Temple and Lehmann bounds for a Coulomb potential with an exponential core in the s wave

In the continuum in three dimensions, H = −½∇² + V(r) in atomic units, with V(r) = −1/r + 10e^(−0.5r). Bound the lowest level E with ℓ = 0, using N-term polynomials in r times r e^(−0.04r) or in r² times r e^(−0.00125r²) as reduced radial functions. Errors are relative to the binding energy.

Bounds are rounded outwards (lower ones down, upper ones up), and Temple's parameter ρ is rounded down. Errors and the gap come from the printed numbers.

Temple's bound, E ≥ ⟨H⟩ − σ²/(ρ − ⟨H⟩) with σ² = ⟨H²⟩ − ⟨H⟩², follows from (H − E)(H − ρ) ≥ 0. It needs a ρ above ⟨H⟩ and no higher than the rest of this sector's spectrum. Interval arithmetic shows V ≥ −0.01612 − 0.0000474042/sinh²(0.041r) − 0.0642878278 sech²(0.041r). That Pöschl–Teller potential, a constant plus ½[α²s(s − 1)/sinh²(αr) − α²b(b + 1) sech²(αr)] with α = 0.041, s = 0.94 and b = 8.26, adds ½[−α²(b − s − 2n)²] to that constant for n nodes. It therefore has its second level at −0.01612 + ½[−(0.041·5.32)²] ≈ −0.039908, so take ρ = −0.04. For reference, node counting gives −0.04442 < E < −0.04441. The tables give the N-term Ritz upper bound, that state's variance and Temple bound, and Lehmann's lower bound. Brackets give errors from the middle of the node count's interval.

For u = r e^(−0.04r), Hu/u = −0.96/r − 0.0008 + 10e^(−0.5r). ⟨1/r⟩ = 1/25 = 0.04 and ⟨e^(−0.5r)⟩ = 64/24389 ≈ 0.00262413, so ⟨H⟩ ≈ −0.0129587. The square is 0.9216/r² + 0.001536/r + 0.00000064 − 19.2e^(−0.5r)/r − 0.016e^(−0.5r) + 100e^(−r), so ⟨H²⟩ ≈ 0.00295 + 0.00006 + 6×10⁻⁷ − 0.01461 − 0.00004 + 0.04064 ≈ 0.02900 and σ² ≈ 0.02883. As ⟨H⟩ isn't below ρ, there is no lower bound yet.
With u normalized and ru added, the matrices of 1, H and H² are S ≈ [[1, 37.5], [37.5, 1875]], H ≈ [[−0.0129587, −0.854269], [−0.854269, −36.0639]] and G ≈ [[0.0290022, 0.0956997], [0.0956997, 1.09562]]. From the unrounded entries, Ritz's equation is λ² − 0.00791201λ − 0.000559862 ≈ 0.
N | Ritz | its σ² | its Temple bound | Lehmann
1 | −0.0129 (71%) | 0.0288 | none | none
2 | −0.0200 (55%) | 0.00275 | none | none
3 | −0.0261 (41%) | 0.000900 | none | none
4 | −0.0310 (30%) | 0.000630 | none | none
6 | −0.0366 (18%) | 0.00319 | none | none
8 | −0.0375 (16%) | 0.00600 | none | none
At N = 8 (80 ms), the Ritz state's innermost 1% of probability carries 97% of σ², and its outermost 1% carries under 1%.

For u = r e^(−0.00125r²), Hu/u = −1/r + 0.00375 − 0.000003125r² + 10e^(−0.5r). ⟨1/r⟩ = 0.1/√π ≈ 0.0564190, ⟨r²⟩ = 600 and ⟨e^(−0.5r)⟩ ≈ 0.00404069, so ⟨H⟩ ≈ −0.0141371. The square is 1/r² − 0.0075/r + 0.0000140625 + 0.00000625r − 0.0000000234375r² + 0.000000000009765625r⁴ − 20e^(−0.5r)/r + 0.075e^(−0.5r) − 0.0000625r²e^(−0.5r) + 100e^(−r), so ⟨H²⟩ ≈ 0.005000 − 0.000423 + 0.000014 + 0.000141 − 0.000014 + 0.000006 − 0.021333 + 0.000303 − 0.000010 + 0.054787 ≈ 0.03847 and σ² ≈ 0.03827. As ⟨H⟩ isn't below ρ, there is no lower bound yet.
Adding r²u gives S ≈ [[1, 600], [600, 600000]], H ≈ [[−0.0141371, −20.5354], [−20.5354, −17069.1]] and G ≈ [[0.0384707, 1.07514], [1.07514, 538.877]]. From the unrounded entries, Ritz's equation is λ² + 0.00378703λ − 0.000751642 ≈ 0.
N | Ritz | its σ² | its Temple bound | Lehmann
1 | −0.0141 (68%) | 0.0383 | none | none
2 | −0.0293 (34%) | 0.00186 | none | none
3 | −0.0336 (24%) | 0.000959 | none | none
4 | −0.0367 (17%) | 0.000506 | none | none
6 | −0.040623 (8.5%) | 0.0002269 | −0.405 (812%) | −0.390 (778%)
8 | −0.042522 (4.3%) | 0.0004097 | −0.205 (362%) | −0.154 (247%)
At N = 8 (2.3 s), the Ritz state's innermost 1% of probability carries 82% of σ², and its outermost 1% carries 5%. The node count's ρ = −0.026 would take Lehmann's bound to −0.0465 (4.7%).

With ρ = −0.04, the tables give at best −0.154 ≤ E ≤ −0.042522, a gap of 251%.